Weighted clusters for the spin-1/2 XXZ model on the square-kagome lattice with centred octagons, J = (1, 1, 1, 1), Δ = 0.5

Spins 1/2 sit on the infinite square-kagome lattice with centred octagons. Its 2D cell has seven sites (A, B1, B2, C1 to C4), and C2(0,1) is C2 shifted by (0,1) cells. Each cell's 20 bonds form four symmetry classes:
class 1, J₁ = 1: B1–C1, B1–C2, B1–C3, B1–C4, B2–C1, B2–C2(0,1), B2–C3(1,0), B2–C4(1,1) (making a connected net)
class 2, J₂ = 1: C1–C2(0,1), C1–C3, C2–C4, C3–C4(0,1) (making squares)
class 3, J₃ = 1: A–B1, A–B1(1,0), A–B2, A–B2(0,−1) (spokes, making a connected net)
class 4, J₄ = 1: A–C1, A–C2, A–C3(1,0), A–C4(1,0) (spokes, making four-arm stars)
H = Σ J (SˣᵢSˣⱼ + SʸᵢSʸⱼ + Δ SᶻᵢSᶻⱼ) counts each bond once, with Δ = 0.5 and ħ = 1. Bound the ground-state energy per site, e.

Bounds are rounded outwards (lower ones down, upper ones up). Unless stated otherwise, gaps and percentages come from the printed numbers.

Let t₁, t₂, t₃, t₄ be the means of ⟨SˣSˣ + SʸSʸ⟩ over each class and z₁, z₂, z₃, z₄ those of ⟨SᶻSᶻ⟩ over each class. Then e = (8/7)t₁ + (4/7)t₂ + (4/7)t₃ + (4/7)t₄ + (4/7)z₁ + (2/7)z₂ + (2/7)z₃ + (2/7)z₄. One bond splits by its total Sᶻ, with levels −0.625, 0.375, 0.125. Term by term, e ≥ −(20/7) × 0.625 > −1.7858.

Any state bounds e from above. These repeat a unit along the given cell vectors, perhaps with commuting or disjoint gates on top, so that interval arithmetic can evaluate them on the infinite lattice.
optimized unit | repeated by | e ≤
14 unentangled spins | (1,1) (1,−1) | −0.3719
14 spins with 40 commuting gates exp(−iθSᶻSᶻ), one a bond, in local axes | (1,1) (1,−1) | −0.4429
one 14-site cluster | (1,1) (1,−1) | −0.4278
one 16-site and one 12-site cluster joined by five 4-site, one 3-site and one 2-site gate | (2,0) (0,2) | −0.4490

For Anderson's cluster bound, spread one cell's total couplings, 8 for t₁, 4 for t₂, 4 for t₃, 4 for t₄, 4 for z₁, 2 for z₂, 2 for z₃ and 2 for z₄, over the matching terms in a cluster, to make an operator W. Averaged over its symmetry copies, ⟨W⟩ = 7e in the ground state, so e ≥ λ/7 for its lowest eigenvalue λ. The weights can be tuned, and other terms added with weights that cancel over equivalent places, since neither changes that average. These are six of 50 clusters tried with tuned weights, each the best trade-off of bound and simplicity in its size range, except V, picked as a weaker contrast:
I, C1 with its five neighbours: C1, A, B1, B2, C3, C2(0,1)
II, C1 with its five neighbours and two further sites: C1, A, B1, B2, C3, C2(0,1), C2, C3(1,0)
III, C1 with its five neighbours and four further sites: C1, A, B1, B2, C3, C2(0,1), C2, C3(1,0), B1(1,0), B2(0,−1)
IV, C1 with its five neighbours and six further sites: C1, A, C3, C2(0,1), C4(0,1), C4(1,0), B1, B2, C2, C3(1,0), B1(1,0), B2(0,−1)
V, a class-2 square with its eight neighbours: C1, C3, C4(0,1), C2(0,1), B1, B2, B1(0,1), B2(−1,0), A, A(−1,0), A(0,1), A(−1,1)
VI, C1 with its five neighbours and eight further sites: C1, A, C3, C2(0,1), C4(0,1), C4(1,0), B1, B2, C2, C3(1,0), B1(1,0), B2(0,−1), B1(0,1), B2(−1,0)

The table has certified lower bounds on e, with the number of free weights in brackets. The gap is from a row's best bound to the best trial state's energy, relative to that energy's magnitude, 0.4490.
cluster | sites | bonds by class | equal weights | tuned weights | added pair terms | added four-site terms | gap | seconds
I | 6 | 4+2+2+1 | −0.7714 | −0.5663 (2) | none free | none free | 26% | 0.3
II | 8 | 6+2+2+3 | −0.6125 | −0.5529 (6) | none free | −0.5527 (9) | 23% | 0.5
III | 10 | 8+2+4+3 | −0.6538 | −0.5189 (10) | −0.5154 (18) | not run | 15% | 0.9
IV | 12 | 10+4+4+4 | −0.6264 | −0.5097 (16) | −0.5047 (34) | not run | 12% | 6
V | 12 | 8+4+8+4 | −0.5426 | none free | none free | not run | 21% | 0.4
VI | 14 | 14+4+4+4 | −0.5540 | −0.5004 (20) | −0.4908 (48) | not run | 9.3% | 23
On VI, tuned weights close 51% of the gap from −0.5540 and added pair terms 9.1%. The 10 sites of III beat the 12 of V by 0.0272.

Number the sites of III from 1 to 10. Each row's terms share its weight evenly.
for | terms | equal weight | mean in a ground state of that W | tuned weight
t₁ | 1–3, 1–4 | 2 | 0.125 | 4.36
t₁ | 3–5, 4–6 | 2 | −0.272 | 2.25
t₁ | 3–7, 4–8 | 2 | −0.278 | 0.6
t₁ | 7–10, 8–9 | 2 | −0.392 | 0.79
t₂ | 1–5, 1–6 | 4 | −0.315 | 4
t₃ | 2–3, 2–4 | 2 | −0.235 | 2.66
t₃ | 2–9, 2–10 | 2 | −0.181 | 1.34
t₄ | 1–2 | 4/3 | −0.216 | 2.12
t₄ | 2–7, 2–8 | 8/3 | 0.097 | 1.88
z₁ | 1–3, 1–4 | 1 | 0.031 | 2.63
z₁ | 3–5, 4–6 | 1 | −0.112 | 1.14
z₁ | 3–7, 4–8 | 1 | −0.124 | −0.01
z₁ | 7–10, 8–9 | 1 | −0.187 | 0.24
z₂ | 1–5, 1–6 | 2 | −0.133 | 2
z₃ | 2–3, 2–4 | 1 | −0.088 | 0.69
z₃ | 2–9, 2–10 | 1 | −0.068 | 1.31
z₄ | 1–2 | 2/3 | −0.074 | 1.06
z₄ | 2–7, 2–8 | 4/3 | 0.030 | 0.94
Equal weights let t₁ be −0.392 on 7–10 but 0.125 on the equivalent 1–3. Tuning gives these two terms the weights 0.40 and 2.2, and both means become −0.108 in a mixture of the tuned W's lowest states. For total Sᶻ = 0, 1, 2, 3, 4, W's lowest levels are −3.6319, −3.6317, −3.5659, −3.3997, −1.7370, and no other sector goes below the least of them. With these rounded weights, interval Cholesky factorization proves W ≥ −3.6320, so e ≥ −0.5189.

That optimum still tells apart operators that the lattice makes equivalent. Added terms equalize the sets (a), (b) and (c) in turn, each the best of up to four tried, using six of the eight further free weights.
set | added terms | mean just before its turn | weight
(a) | Sᶻ₁Sᶻ₉, Sᶻ₁Sᶻ₁₀ | 0.010 | 0.282
(a) | Sᶻ₃Sᶻ₈, Sᶻ₄Sᶻ₇ | −0.036 | −0.277
(a) | Sᶻ₇Sᶻ₉, Sᶻ₈Sᶻ₁₀ | −0.012 | −0.005
(b) | SˣSˣ + SʸSʸ on 1–9, 1–10 | −0.027 | 0.356
(b) | SˣSˣ + SʸSʸ on 3–8, 4–7 | −0.057 | −0.324
(b) | SˣSˣ + SʸSʸ on 7–9, 8–10 | −0.063 | −0.032
(c) | SˣSˣ + SʸSʸ on 3–4 | 0.165 | −0.226
(c) | SˣSˣ + SʸSʸ on 3–10, 4–9 | 0.197 | 0.162
(c) | SˣSˣ + SʸSʸ on 9–10 | 0.226 | 0.064
The 18 earlier weights are now 4.223, 2.268, 0.8, 0.709, 4, 2.43, 1.57, 2.124, 1.876, 2.863, 0.876, 0.09, 0.171, 2, 1.114, 0.886, 1.153, 0.847. With this rounding, W ≥ −3.6092, so e ≥ −0.5156, a gain of 0.0033. With unrounded weights, the three steps bring 54%, 24% and 22% of the gain. The table's −0.5154 comes from a separate certificate, with all 18 free weights tuned to seven decimals.

The best lower bound is the table's entry for VI with added pair terms, whose certificate isn't printed. So −0.4908 ≤ e ≤ −0.4490, which is 0.0771 to 0.1189 below the unentangled state's −0.3719. Diagonalizing 14 sites with periods (1,1) (1,−1) gives an uncertified −0.4879.
uncertified mean | optimum of cluster VI | best trial state | difference × coefficient in e
t₁ | −0.1037 | −0.0760 | 0.0317
t₂ | −0.2188 | −0.2337 | −0.0085
t₃ | −0.1632 | −0.1592 | 0.0023
t₄ | −0.1275 | −0.1383 | −0.0062
z₁ | −0.0526 | −0.0351 | 0.0100
z₂ | −0.0819 | −0.0663 | 0.0045
z₃ | −0.0542 | −0.0369 | 0.0049
z₄ | −0.0422 | −0.0318 | 0.0030
The last column adds up to 0.0417, which differs from cluster VI's gap of 0.0418 owing to rounding.

Retuning cluster IV, without added terms, at other values of Δ gives these bounds, beside some of its uncertified means:
Δ | e ≥ | z₁ | z₂ | z₃ | z₄
−0.1 | −0.4208 | −0.03 | −0.09 | −0.05 | −0.02
0.1 | −0.4468 | −0.04 | −0.10 | −0.05 | −0.02
0.3 | −0.4762 | −0.05 | −0.09 | −0.05 | −0.03
0.7 | −0.5461 | −0.07 | −0.09 | −0.06 | −0.04
0.9 | −0.5846 | −0.07 | −0.09 | −0.07 | −0.05
1.3 | −0.6668 | −0.06 | −0.11 | −0.07 | −0.06
Used as a trial state at another Δ, the original ground state has energy e + ((8/7)z₁ + (4/7)z₂ + (4/7)z₃ + (4/7)z₄)(Δ − 0.5), which can't be below that row's bound. Since e ≤ −0.4490, Δ = 1.3 gives (8/7)z₁ + (4/7)z₂ + (4/7)z₃ + (4/7)z₄ ≥ (−0.6668 + 0.4490)/0.8 ≥ −0.273 and Δ = −0.1 gives (8/7)z₁ + (4/7)z₂ + (4/7)z₃ + (4/7)z₄ ≤ (−0.4208 + 0.4490)/(−0.6) ≤ −0.047.